Which solvable potential comes closest to the Hellmann pseudopotential?

In the continuum in three dimensions, H = −½∇² + V(r) in atomic units, with V(r) = −1/r + 20e^(−0.5r)/r. With n radial nodes, bound the levels (n = 0, ℓ = 0), (n = 1, ℓ = 0), (n = 1, ℓ = 1) and (n = 2, ℓ = 0) by pointwise comparison with solvable potentials. Errors, in brackets, are relative to the binding energy.

Bounds are rounded outwards (lower ones down, upper ones up). Errors and the gap come from the printed numbers.

Let U be V plus the centrifugal term. If U − W ≥ c everywhere, min–max puts each level above c plus W's level, and U − W ≤ c puts it below. Each c is proved in interval arithmetic, for rounded parameters. Only some of the forms tried are listed. On each side the last is the best, leaving aside any that barely improves on a simpler one. Errors are measured from the middle of the node count's interval.

For n = 0, ℓ = 0, U = −1/r + 20e^(−0.5r)/r, and a validated node count gives −0.05928 < E < −0.05927.
- The Coulomb form, W = ½[s(s − 1)/r² − b/r], has the level ½[−b²/(2n + 2s)²]. With s = 1 and b = 0.204: W = −0.102/r and U − W ≥ −0.07645, tightest at r ≈ 9.7. Adding ½[−(0.204/2)²] ≈ −0.00520 gives E ≥ −0.0817 (38%).
- The Morse form, W = ½[α²b²(e^(−2α(r − s)) − 2e^(−α(r − s)))], has the level ½[−α²(b − n − ½)²] if b > n + ½, on the whole line, which only lowers it. With α = 0.24, s = 9.57 and b = 1.2: W = 0.041472[e^(−0.48(r − 9.57)) − 2e^(−0.24(r − 9.57))] and U − W ≥ −0.04648, tightest at r ≈ 7.8 and 15. Adding ½[−(0.24·0.7)²] ≈ −0.01411 gives E ≥ −0.0606 (2.2%).
- From below, the search found no gain from moving s away from 1 in the Coulomb form.
- Kratzer, with s = 7.17 and b = 8.53: W = 22.11945/r² − 4.265/r and U − W ≤ 0.12273, tightest at r ≈ 3.3 and 12. Adding ½[−(8.53/14.34)²] ≈ −0.17692 gives E ≤ −0.0541 (8.7%).
- The Eckart form, W = ½[s(s − 1)α²/sinh²(αr) − bα coth(αr)], has the level ½[−b²/(2n + 2s)² − α²(n + s)²] if b > 2α(n + s)². With α = 0.05, s = 7.53 and b = 10.7: W = 0.061463625/sinh²(0.05r) − 0.2675 coth(0.05r) and U − W ≤ 0.2675, tightest at r ≈ 12 and ∞. Adding ½[−(10.7/15.06)² − 0.3765²] ≈ −0.32328 gives E ≤ −0.0557 (6.0%).
The gap is 8.3%. This is how far the two best curves lie from U:
r | 6.9 | 9.4 | 13 | 17 | 22
probability inside r | 2% | 15% | 52% | 84% | 98%
Morse, below | 0.00160 | 0.00085 | 0.00029 | 0.00067 | 0.00513
Eckart, above | 0.01091 | 0.00271 | 0.00079 | 0.00624 | 0.01323

For n = 1, ℓ = 0, U = −1/r + 20e^(−0.5r)/r, and a validated node count gives −0.03263 < E < −0.03262.
- Morse, with α = 0.17, s = 10.1 and b = 2.03: W = 0.059547005[e^(−0.34(r − 10.1)) − 2e^(−0.17(r − 10.1))] and U − W ≥ −0.03098, tightest at r ≈ 24. Adding ½[−(0.17·0.53)²] ≈ −0.00406 gives E ≥ −0.0351 (7.6%).
- Kratzer, with s = 6.54 and b = 5.21: W = 18.1158/r² − 2.605/r and U − W ≤ 0.03557, tightest at r ≈ 2.5 and 23. Adding ½[−(5.21/15.08)²] ≈ −0.05968 gives E ≤ −0.0241 (26%).
- Eckart, with α = 0.023, s = 6.72 and b = 6.22: W = 0.0101669568/sinh²(0.023r) − 0.07153 coth(0.023r) and U − W ≤ 0.07157, tightest at r ≈ 20 and ∞. Adding ½[−(6.22/15.44)² − 0.17756²] ≈ −0.09691 gives E ≤ −0.0253 (22%).

For n = 1, ℓ = 1, U = −1/r + 20e^(−0.5r)/r + 1/r², and a validated node count gives −0.02950 < E < −0.02949.
- Coulomb, with s = 2 and b = 1.44: W = 1/r² − 0.72/r and U − W ≥ −0.01932, tightest at r ≈ 12. Adding ½[−(1.44/6)²] ≈ −0.02880 gives E ≥ −0.0482 (63%).
- Morse, with α = 0.16, s = 10.7 and b = 1.99: W = 0.05068928[e^(−0.32(r − 10.7)) − 2e^(−0.16(r − 10.7))] and U − W ≥ −0.02864, tightest at r ≈ 8.6 and 25. Adding ½[−(0.16·0.49)²] ≈ −0.00307 gives E ≥ −0.0318 (7.8%).
- Kratzer, with s = 6.65 and b = 4.91: W = 18.78625/r² − 2.455/r and U − W ≤ 0.02977, tightest at r ≈ 24. Adding ½[−(4.91/15.3)²] ≈ −0.05149 gives E ≤ −0.0217 (26%).
- Eckart, with α = 0.02, s = 6.8 and b = 5.76: W = 0.007888/sinh²(0.02r) − 0.0576 coth(0.02r) and U − W ≤ 0.05767, tightest at r ≈ 22 and ∞. Adding ½[−(5.76/15.6)² − 0.156²] ≈ −0.08033 gives E ≤ −0.0226 (23%).

For n = 2, ℓ = 0, U = −1/r + 20e^(−0.5r)/r, and a validated node count gives −0.02065 < E < −0.02064.
- Morse, with α = 0.12, s = 10.6 and b = 3.08: W = 0.06830208[e^(−0.24(r − 10.6)) − 2e^(−0.12(r − 10.6))] and U − W ≥ −0.02147, tightest at r ≈ 8.7 and 35. Adding ½[−(0.12·0.58)²] ≈ −0.00242 gives E ≥ −0.0239 (16%).
- The pseudoharmonic form, W = ½[s(s − 1)/r² + b²r²], has the level ½[b(4n + 2s + 1)]. With s = 5.61 and b = 0.00175: W = 12.93105/r² + 0.00000153125r² and U − W ≤ −0.02424, tightest at r ≈ 76. Adding ½[0.00175·20.22] ≈ 0.01769 gives E ≤ −0.0065 (69%).
- Kratzer, with s = 6.27 and b = 3.75: W = 16.52145/r² − 1.875/r and U − W ≤ 0.01159, tightest at r ≈ 2.3 and 38. Adding ½[−(3.75/16.54)²] ≈ −0.02570 gives E ≤ −0.0141 (32%).

By these comparisons, the step from (n = 1, ℓ = 1) up to (n = 2, ℓ = 0) is between −0.002 and 0.018, which leaves their order open.